Bosons with density-assisted hopping on the two-sublattice square lattice at filling 1

Each site of the infinite two-sublattice square lattice (A and B sites alternate as on a chessboard) holds any number of bosons, n = b†b. An A site (1/2 of all) has 4 neighbours, and a B site has 4 neighbours.
H = −Σ_⟨ij⟩ K_ij + Σ u_i, with K_ij = b_i†b_j + 0.2b_i†(n_i + n_j)b_j + h.c. and u = 3n(n − 1), to which B sites add 2n.
Bound e, the lowest energy per site at mean density ⟨n⟩ = 1.

Bounds and percentage ranges are rounded outwards (lower ends down, upper ends up). Gaps and other percentages come from the printed numbers.

Anderson's bound writes H as a sum of overlapping cluster Hamiltonians h, each at least its lowest level. A chemical potential handles the density: replacing u by v = u + n shifts e by 1. Each h conserves N = Σ n, so small N can be diagonalized (levels at or near the minimum are rounded down, to certified floors). For the tail of large N, h is bounded by a sum of one-site floors, since K_ij ≤ κ_i + κ_j with κ = 0.8n + 0.4n².
A bond, from A to B, has h = −K₁₂ + ¼v₁ + ¼v₂. On |0, 2⟩, |1, 1⟩, |2, 0⟩ it is [3, −1.2√2, 0; −1.2√2, 1, −1.2√2; 0, −1.2√2, 2]. For N = 0…5 the lowest levels are 0, −0.531, −0.7914, −0.709, −0.285, 0.486. For whole n the floor is 0.35n² − 1.3n ≥ n − 3.75 on A and 0.35n² − 0.8n ≥ n − 2.25 on B, so h ≥ N − 6, which is at least 0 from N = 6 on. So e ≥ −1 + 2 × (−0.7914) ≥ −2.583.

For the star of bonds around an A site, let h be 0.3u + 0.23n at the centre, plus the mean of 0.25u + 0.46n − 1.08K over its 4 neighbours. For N = 0…7 the lowest levels are 0, −0.305, −0.462, −0.552, −0.5886, −0.575, −0.512, −0.399, and none is below −0.235 from there to N = 12. For whole n the floor is 0.468n² − 1.534n ≥ 0.24n − 1.676 on the centre and 0.0795n² − 0.1635n ≥ 0.24n − 0.495 on each of 4 tips, so h ≥ 0.24N − 3.656, which is at least −0.536 from N = 13 on.
For the star of bonds around a B site, let h be 0.75u + 0.64n at the centre, plus the mean of 0.7u + 0.87n − 2.92K over its 4 neighbours. For N = 0…9 the lowest levels are 0, −0.569, −1.041, −1.412, −1.674, −1.814, −1.8243, −1.7, −1.441, −1.046, and none is below −0.516 from there to N = 15. For whole n the floor is 1.082n² − 2.446n ≥ 0.76n − 2.124 on the centre and 0.233n² − 0.8915n ≥ 0.76n − 2.878 on each of 4 tips, so h ≥ 0.76N − 13.636, which is at least −1.476 from N = 16 on.
The stars add up to H with u replaced by u + 1.1n, so e ≥ −1.1 + 1/2 × (−0.5886) + 1/2 × (−1.8243) ≥ −2.307.

Trial states bound e from above. The best Gutzwiller product of one-site states that was found has probabilities P(0), P(1), … ≈ 0.214, 0.508, 0.233, 0.041, 0.004, <0.001, … with |⟨b⟩| = 1.01 on A, and 0.334, 0.474, 0.165, 0.025, 0.002, <0.001, … with |⟨b⟩| = 0.92 on B. From its unrounded amplitudes, on-site energy 2.789 and hopping −4.931 give e ≤ −2.142. Products of clusters of 2 sites, holding 1/4 of the bonds, give −2.147. Those of 4 sites, holding 1/2 of the bonds, give −2.155.

In the table, a cluster's bonds first have equal weights within a class, each with its share of its ends. Then each u, n and bond gets its own weight. The chemical potential is optimized for every entry. Sectors up to the listed N are certified one by one, on symmetric states, which hold the lowest level by Perron–Frobenius. Gaps from the reweighted bounds to −2.155 are relative to T = 4.90, the size of the hopping energy in the cluster product.
clusters | sites | N ≤ | states in the largest sector | e ≥ (equal) | e ≥ (reweighted) | gap | seconds
bonds | 2 | 24 | 25 | −2.583 | −2.583 | 8.7% | 0.1
4-rings | 4 | 12 | 140 | −2.359 | −2.359 | 4.2% | 0.2
stars | 5, 5 | 15 | 295 | −2.305 | −2.299 | 2.9% | 1
two 4-rings on one bond | 6 | 18 | 17017 | −2.294 | −2.288 | 2.7% | 3

Once averaged over the lattice's symmetries, a state has the same ⟨n⟩, ⟨u⟩ and ⟨K⟩ throughout each class, and reweighting exploits that. The optimum of the equally weighted two 4-rings on one bond has these uncertified averages:
part | averages | its best share of the class's u or K
α: 2 A sites of degree 2 | ⟨n⟩ = 1.11, ⟨u⟩ = 1.94 | 0.39
β: 2 B sites of degree 2 | ⟨n⟩ = 0.89, ⟨u⟩ = 3.01 | 0.33
γ: 1 B site of degree 3 | ⟨n⟩ = 0.89, ⟨u⟩ = 3.06 | 0.67
δ: 1 A site of degree 3 | ⟨n⟩ = 1.11, ⟨u⟩ = 2.00 | 0.61
2 bonds α–β | ⟨K⟩ = 2.40 | 0.08
2 bonds α–γ | ⟨K⟩ = 2.39 | 0.33
2 bonds β–δ | ⟨K⟩ = 2.40 | 0.28
1 bond δ–γ | ⟨K⟩ = 2.40 | 0.31
After reweighting, ⟨u⟩ = 1.98 on A sites, ⟨u⟩ = 3.05 on B sites and ⟨K⟩ = 2.40 on bonds. Leaving the weights of n, of u or of the bonds unoptimized gives −2.289, −2.294 or −2.294. With all weights free, also making equivalent sites agree on every P(n) up to n = 4 adds nothing visible. At the reweighted optimum (−2.288) the 6-site cluster has N = 6. Thus −2.288 ≤ e ≤ −2.155, and the Gutzwiller bound is too high by 0.26% to 3.0% of T.

With the hopping scaled by s, using reweighted stars:
s | e ≥ | Gutzwiller e ≤ | its largest |⟨b⟩|
1/4 | 0.780 | 0.931 | 0.61
1/2 | −0.041 | 0.137 | 0.92
3/4 | −1.124 | −0.945 | 0.99
5/4 | −3.521 | −3.400 | 1.02
As e is concave in s, the true hopping energy at s = 1 is at least (−3.521 + 2.155)/0.25 = −5.464 and at most (−2.155 + 0.041)/0.5 = −4.228.